Counting the levels of a Cornell potential with a Gaussian contact term for charmonium

In the continuum in three dimensions, H = −0.625∇² + V(r), in GeV and GeV⁻¹, for two quarks of mass 1.6, with V(r) = −0.5/r + 0.18r − 0.6e^(−r²). For E = 2.2, 1.8 and 1.3, limit the number N(ℓ) of levels below E with angular momentum ℓ, and the total Σ(2ℓ + 1)N(ℓ).

Limits and their constants are rounded outwards to the digits shown (lower ones down, upper ones up), before being turned into whole counts; bounds on q may have an extra margin. The tables' limits and the percentages come from the printed numbers.

In t = ln r, N(ℓ) counts the levels of −d²/dt² − q below −λ², where λ = ℓ + ½ and q = r²(E − V)/0.625. At E = 2.2, q = 0.032r(25 + 110r − 9r² + 30r e^(−r²)), which peaks at r ≈ 8.3 and vanishes at 12.4. As q ≤ 84.47 ≤ 9.5², only ℓ ≤ 8 can count (Hardy). Each nodal interval needs its own share of ∫q₊^p dt, where q₊ = max(q, 0) (Bargmann for p = 1, otherwise Glaser–Martin–Grosse–Thirring):
∫q₊ dt ≈ 97.985, times 1/2, gives N ≤ 48.993/λ
∫q₊² dt ≈ 5517.3, times 3/16, gives N ≤ 1035/λ³
∫q₊⁴ dt ≈ 2.7087×10⁷, times 945/8192, gives N ≤ 3125000/λ⁷
∫√q₊ dt ≈ 17.108, times 2/π, gives N ≤ 10.90, as V is monotonic (Calogero–Cohn)
Solvable wells in t, with y ∝ r^b, give both limits. Morse's c + A(2y − y²) has ⌈(√A − √(λ² − c))/|b| − ½⌉ levels. A negative count means none. Interval arithmetic proves:
(a) Aimed at ℓ = 0, y = (r/8.3)² allows q ≥ 84(2y − y²), so N ≥ ⌈4.082 − λ/2⌉.
(b) Aimed at ℓ = 0, y = (r/8.3)^(3/2) allows q ≤ 0.01 + 86(2y − y²), so N ≤ ⌈5.683 − 2√(λ² − 0.01)/3⌉.
The table has the three integral limits that depend on λ, which are to be rounded down, and the lettered ones, which are to be rounded up. Then come the range that all the limits prove, Calogero and Cohn's included, and the true N from a validated node count.
ℓ | p=1 | p=2 | p=4 | (a) | (b) | proved | N
0 | 97.99 | 8280 | 400000000 | 3.83 | 5.36 | 4–6 | 5
1 | 32.7 | 307 | 183000 | 3.33 | 4.69 | 4–5 | 4
2 | 19.6 | 66.3 | 5120 | 2.83 | 4.02 | 3–5 | 4
3 | 13.998 | 24.2 | 486 | 2.33 | 3.36 | 3–4 | 3
4 | 10.9 | 11.4 | 83.7 | 1.83 | 2.69 | 2–3 | 3
5 | 8.91 | 6.23 | 20.6 | 1.33 | 2.02 | 2–3 | 2
6 | 7.54 | 3.77 | 6.38 | 0.83 | 1.36 | 1–2 | 2
7 | 6.54 | 2.46 | 2.35 | 0.33 | 0.69 | 1 | 1
8 | 5.77 | 1.69 | 0.98 | −0.17 | 0.02 | 0 | 0
The total, 148, is bracketed by 4 + 12 + 15 + 21 + 18 + 22 + 13 + 15 = 120 and 6 + 15 + 25 + 28 + 27 + 33 + 26 + 15 = 175. For ℓ ≤ 8, Bargmann alone allows 823, and all the integrals 385. Numerically, as λ rises from ½, N drops at λ ≈ 1.43, 3.12, 4.87, 6.61 and 8.33. These have Σλ ≈ 24.36 and Σλ³ ≈ 1016, which are 50% and 98% of their Lieb–Thirring limits, 48.993 and 1035.

At E = 1.8, q = 0.032r(25 + 90r − 9r² + 30r e^(−r²)), which peaks at r ≈ 6.8 and vanishes at 10.3. As q ≤ 48.06 ≤ 7.5², only ℓ ≤ 6 can count. The integrals are about 56.589, 1802.2, 2857900 and 13.224, so N ≤ 28.30/λ, 338.0/λ³, 329700/λ⁷ and 8.42.
(a) Aimed at ℓ = 0, y = (r/6.8)² allows q ≥ 48(2y − y²), so N ≥ ⌈2.964 − λ/2⌉.
(b) Aimed at ℓ = 0, y = (r/6.8)^(3/2) allows q ≤ 0.06 + 48(2y − y²), so N ≤ ⌈4.119 − 2√(λ² − 0.06)/3⌉.
ℓ | p=1 | p=2 | p=4 | (a) | (b) | proved | N
0 | 56.6 | 2710 | 42300000 | 2.71 | 3.83 | 3–4 | 4
1 | 18.9 | 101 | 19300 | 2.21 | 3.14 | 3–4 | 3
2 | 11.4 | 21.7 | 541 | 1.71 | 2.47 | 2–3 | 3
3 | 8.09 | 7.89 | 51.3 | 1.21 | 1.80 | 2 | 2
4 | 6.29 | 3.71 | 8.83 | 0.71 | 1.13 | 1–2 | 1
5 | 5.15 | 2.04 | 2.17 | 0.21 | 0.46 | 1 | 1
6 | 4.36 | 1.24 | 0.68 | −0.29 | −0.21 | 0 | 0
The total, 62, is bracketed by 3 + 9 + 10 + 14 + 9 + 11 = 56 and 4 + 12 + 15 + 14 + 18 + 11 = 74.

At E = 1.3, q = 0.032r(25 + 65r − 9r² + 30r e^(−r²)), which peaks at r ≈ 5.0 and vanishes at 7.59. As q ≤ 20.01 ≤ 4.5², only ℓ ≤ 3 can count. The integrals are about 24.489, 320.36, 87338 and 8.9923, so N ≤ 12.25/λ, 60.07/λ³, 10080/λ⁷ and 5.73.
(a) Aimed at ℓ = 0, y = (r/5)² allows q ≥ 20(2y − y²), so N ≥ ⌈1.736 − λ/2⌉.
(b) Aimed at ℓ = 0, y = (r/5)^(3/2) allows q ≤ 0.01 + 20(2y − y²), so N ≤ ⌈2.482 − 2√(λ² − 0.01)/3⌉.
ℓ | p=1 | p=2 | p=4 | (a) | (b) | proved | N
0 | 24.5 | 481 | 1300000 | 1.48 | 2.16 | 2–3 | 2
1 | 8.17 | 17.8 | 590 | 0.98 | 1.49 | 1–2 | 2
2 | 4.90 | 3.85 | 16.6 | 0.48 | 0.82 | 1 | 1
3 | 3.50 | 1.41 | 1.57 | −0.02 | 0.15 | 0–1 | 1
The total, 20, is bracketed by 2 + 3 + 5 = 10 and 3 + 6 + 5 + 7 = 21.